Ground-state energy of a 3:2 mixture of point ions with Z = 1 and 26 in 3 dimensions

Classical point ions of the species P and Q, with charges Z = 1 and 26, fill space in the proportions 3:2. The pair energy is Z_i Z_j/r. A rigid background of charge density −1 neutralizes them, so a formula unit takes the volume 55. Bound E₀, the infimum of the energy per formula unit P₃Q₂ over all periodic arrangements, with any cell.

Bounds are rounded outwards (lower ones down, upper ones up). Gaps and other differences come from the printed bounds.

Spread each charge over a ball of radius a. That can only lower the repulsions, and the smeared system's field energy is nonnegative. Undoing the self-energy and the change in the background's attraction leaves −3Z²/(5a) − 2πZa²/5 per particle (Onsager, Lieb and Narnhofer). With one radius for all, the best volume is ΣZ²/ΣZ = 1355/55, so a = 1.805 and E₀ ≥ −675.6 (bounds use the unrounded a). It's better to let each cover just the background that it neutralizes, which gives −0.9Z²/a:
species | a | bound per particle | number
P | 0.62035 | −1.4508 | 3
Q | 1.8378 | −331.0506 | 2
The sum is E₀ ≥ −666.46.

Neutral crystals can coexist as thick slabs, and their energies add. The table gives Ewald energies per particle. It has the pure crystals and the best compounds tried (overall or for this composition), whose free parameters are tuned within a range.
formula | structure type | if unmixed | change | value, at most
P | bcc | – | – | −1.44423
Q | bcc | – | – | −329.55317
PQ | rock salt | −165.49870 | −0.42 | −165.92203
PQ | NiAs (c/a = 1.63) | −165.49870 | −0.42 | −165.92161
P₃Q | BiF₃ | −83.47147 | −0.048 | −83.51898
P₃Q | Cr₃Si | −83.47147 | −0.027 | −83.49874
The lowest combination with the right composition is P + 2 PQ, with E ≤ −665.132. Here PQ is Fm-3m with a = 4.762, P at (0, 0, 0), Q at (1/2, 1/2, 1/2). This state is 1.328 above the better smearing bound. Overlaps account (from unrounded values) for 0.2% (P–P), under 0.1% (P–Q) and 25.2% (Q–Q), and field energy for the rest.

More generally, replace each pair energy by a smooth h_ij(r) that is no larger. If the matrix of Fourier transforms ĥ_ij(k) is positive semidefinite, the sum of h over all pairs and self-pairs is a sum of squares over k, so keeping k = 0 alone gives E₀ ≥ [Σ n_i n_j ∫(h_ij − v_ij)/55 − Σ n_i h_ii(0)]/2, where n = 3, 2 and v_ij is the true pair energy. A semidefinite program takes h_ij as a Gaussian-smoothed pair energy plus a polynomial in r² times a Gaussian, and interval arithmetic verifies it. Its dual is the relaxed optimum, a set of neighbour shells (uncertified, and counted only above 0.02 neighbours) that no crystal need have. The uniform balls aren't among these functions, which is why a low degree can do worse. The table has the nearest shell of each kind of pair. Gaps are relative to the size of the upper bound.
method | P around P | Q around P | Q around Q | lower bound | gap | seconds (per Gaussian width)
one radius | – | – | – | −675.6 | 1.6% | –
own radii | – | – | – | −666.46 | 0.20% | –
degree 3 | 8.56 at 1.35 | 5.26 at 2.43 | 20.6 at 3.63 | −669.66 | 0.68% | 0.2
degree 7 | 1.08 at 1.09 | 5.29 at 2.33 | 13 at 3.42 | −665.939 | 0.12% | 0.2
degree 15 | 0.61 at 1.11 | 5.16 at 2.30 | 12.8 at 3.42 | −665.766 | 0.095% | 0.6
degree 25 | 0.59 at 1.11 | 5.17 at 2.30 | 12.8 at 3.42 | −665.760 | 0.094% | 1.0
So −665.760 ≤ E₀ ≤ −665.132. For comparison, P has 8 P around P at 1.09; PQ has 12 P around P at 3.37, 6 Q around P at 2.38 and 12 Q around Q at 3.37.

Do the species mix? For one species with Z = 1 at density 1, the same method proves an energy ε of at least −1.448107 per particle. By scaling, a fully separated state, whatever its crystals, has E ≥ Σ n Z^(5/3) ε ≥ −665.220, and the pure crystals above give E ≤ −663.439. No trial state here is below −665.220, so the bounds only show that mixing saves at most 2.321 per formula unit.